The 3pσ level of ON¹⁴⁺ at R = 2.5 bohr

An electron in ℝ³ has H = −½Δ − 8/r_A − 7/r_B in atomic units, with A and B fixed 2.5 apart. In ξ = (r_A+r_B)/2.5 and η = (r_B−r_A)/2.5, 3pσ has axial angular momentum m = 0, one node in ξ and one node in η. We enclose the 3pσ eigenvalue E.

Bounds are rounded outwards (lower ones down, upper ones up). Gaps and percentages come from the printed numbers, unless stated otherwise.

At R = 0 the level is the 3p state of charge 15, at −25/2. 2sσ and 3pσ never cross, so at large R they end at −8 (n = 2 on A) and −49/8 (n = 2 on B), 3pσ with parabolic numbers n₁ = 1, n₂ = 0. The multipole series −49/8 − 8/R + 24/(7R²) − 48/(49R³) estimates −8.839, without proof.

With E = −(8/25)p², 2r_Ar_B(H−E) splits into
X = −∂(ξ²−1)∂ + p²(ξ²−1) − 37.5ξ on ξ > 1 and Y = −∂(1−η²)∂ + p²(1−η²) − 2.5η on |η| < 1.
Let α be X's second eigenvalue, and β Y's second. Both grow with p, and they cancel at the p of 3pσ. So any p and λ with α ≥ λ ≥ −β prove E ≥ −(8/25)p², and the reverse inequalities prove the reverse.

For a lower bound take p = 5.28 and λ = −11.6, and put ν = 37.5/2p = 625/176 and x = 10.56(ξ−1). Expand in Laguerre functions, f = e^(−x/2) Σ cₖLₖ(x). X is the diagonal 21.12(k+1/2) − ν(ν−1) − 37.5, plus D†D with D = x d/dx + x/2 − 449/176. D†D is a sum of squares that link neighbouring k. Dropping the squares that reach k ≥ 3 can only lower X + 11.6. It leaves a diagonal tail ≥ 38.9 and this form, exact in the proof and rounded here:
−24.40c₀² − 3.279c₁² + 17.84c₂² + (2.551c₀ + c₁)² + (1.551c₁ + 2c₂)².
Gaussian elimination, here and below on the exact form, gives the pivots −17.9 (c₀), 0.490 (c₁), 2.21 (c₂). Each negative one counts an eigenvalue under λ, and with one negative pivot, α ≥ −11.6.

On series Σ (2l+1)uₗPₗ(η) of Legendre polynomials, Y − 11.6 has the form Σ [(2l+1)(l²+l−14.1)uₗ² + 2.5(l+1)(uₗ−uₗ₊₁)² + 27.8784(l+1)(l+2)(uₗ−uₗ₊₂)²/(2l+3)]. Dropping the squares that reach l ≥ 7 leaves a tail ≥ 41.9 and this symmetric 7×7 band matrix:
l | diagonal | to l+1 | to l+2 | pivot
0 | 6.986 | −2.5 | −18.59 | 6.99
1 | 4.654 | −5 | −33.45 | 3.76
2 | 38.38 | −7.5 | −47.79 | −47.2
3 | 98.21 | −10 | −61.95 | 62.5
4 | 199.4 | −12.5 | −76.03 | 79.4
5 | 264.4 | −15 | – | 103
6 | 453.7 | – | – | 333
With one negative pivot, β ≥ 11.6 and E ≥ −(8/25)(5.28)² ≥ −8.93.

For an upper bound keep every square, but set the coefficients with k ≥ 3 or l ≥ 7 to zero, which can only raise α and β. At p = 5.25, λ = −11.7 and ν = 25/7, X + 11.7 gives
−24.48c₀² − 3.484c₁² + 17.52c₂² + (2.571c₀ + c₁)² + (1.571c₁ + 2c₂)² + (0.5714c₂)²,
with pivots −17.9 (c₀), 0.356 (c₁), −5.93 (c₂), so α < −11.7. Y − 11.7 gives Σ [(2l+1)(l²+l−14.2)uₗ² + 2.5(l+1)(uₗ−uₗ₊₁)² + 27.5625(l+1)(l+2)(uₗ−uₗ₊₂)²/(2l+3)]:
l | diagonal | to l+1 | to l+2 | pivot
0 | 6.675 | −2.5 | −18.38 | 6.68
1 | 3.975 | −5 | −33.08 | 3.04
2 | 37.13 | −7.5 | −47.25 | −59.9
3 | 96.43 | −10 | −61.25 | 48.9
4 | 197.1 | −12.5 | −75.17 | 38.3
5 | 351.6 | −15 | – | −42.0
6 | 572.0 | – | – | 1389
With 2 negative pivots, β < 11.7 and E < −8.82.

Keeping N Laguerre and L Legendre terms, and tuning p, gives these bounds on E. The spreads are the distances between the two bounds on α, and on β, at the true p.
N | L | α spread | β spread | lower | upper | gap/(−E) | time
0 | 0 | – | – | −16.0 | none | – | 5 ms
3 | 3 | 0.006 | 9 | −12.1 | −8.1 | 45% | 7 ms
3 | 5 | 0.006 | 1 | −9.32 | −8.81 | 5.8% | 7 ms
3 | 7 | 0.006 | 0.05 | −8.878 | −8.860 | 0.20% | 7 ms
4 | 9 | 5×10⁻⁶ | 0.0005 | −8.86215 | −8.86199 | 0.0018% | 8 ms
4 | 11 | 5×10⁻⁶ | 2×10⁻⁶ | −8.8620034 | −8.8620011 | 2.6×10⁻⁵% | 8 ms
5 | 13 | 3×10⁻⁸ | 5×10⁻⁹ | −8.862001494 | −8.862001483 | 1.2×10⁻⁷% | 7 ms
The first row, with no squares, solves 6p + 18.75/p − 351.5625/p² = 38. With long cuts but one whole group of squares omitted, the bound is −13.4 without p²(1−η²) (51% too low), −10.6 without 2.5(1−η) (20% too low) and −9.85 without D†D (11% too low). The estimate −8.839 was 0.26% too high.

Uncertified, the eigenfunctions of X and Y for 3pσ have ⟨ξ⟩ = 1.311, ⟨ξ²⟩ = 1.781, ⟨η⟩ = −0.889 and ⟨η²⟩ = 0.803. So ⟨1/r_A⟩ = (4/5)(1.311 − 0.889)/(1.781 − 0.803) = 0.345, ⟨1/r_B⟩ = (4/5)(1.311 + 0.889)/(1.781 − 0.803) = 1.80. Their unrounded values give ⟨−½Δ⟩ = 6.50 and, by the virial theorem, dE/dR = 0.95.

Going through the united atom's n = 3 shell, cuts that reach a gap of 0.01% before rounding give:
level | ξ, η nodes | p | N | L | E
3sσ | 2, 0 | 4.2 | 5 | 8 | [−5.5116, −5.5114]
3pσ | 1, 1 | 5.3 | 4 | 9 | [−8.8622, −8.8619]
3pπ | 1, 0 | 4.3 | 4 | 8 | [−5.8273, −5.8271]
3dσ | 0, 2 | 6.0 | 3 | 11 | [−11.355, −11.354]
3dπ | 0, 1 | 5.4 | 3 | 9 | [−9.3156, −9.3154]
3dδ | 0, 0 | 4.4 | 3 | 7 | [−6.3108, −6.3104]
This proves 3dσ < 3dπ < 3pσ < 3dδ < 3pπ < 3sσ.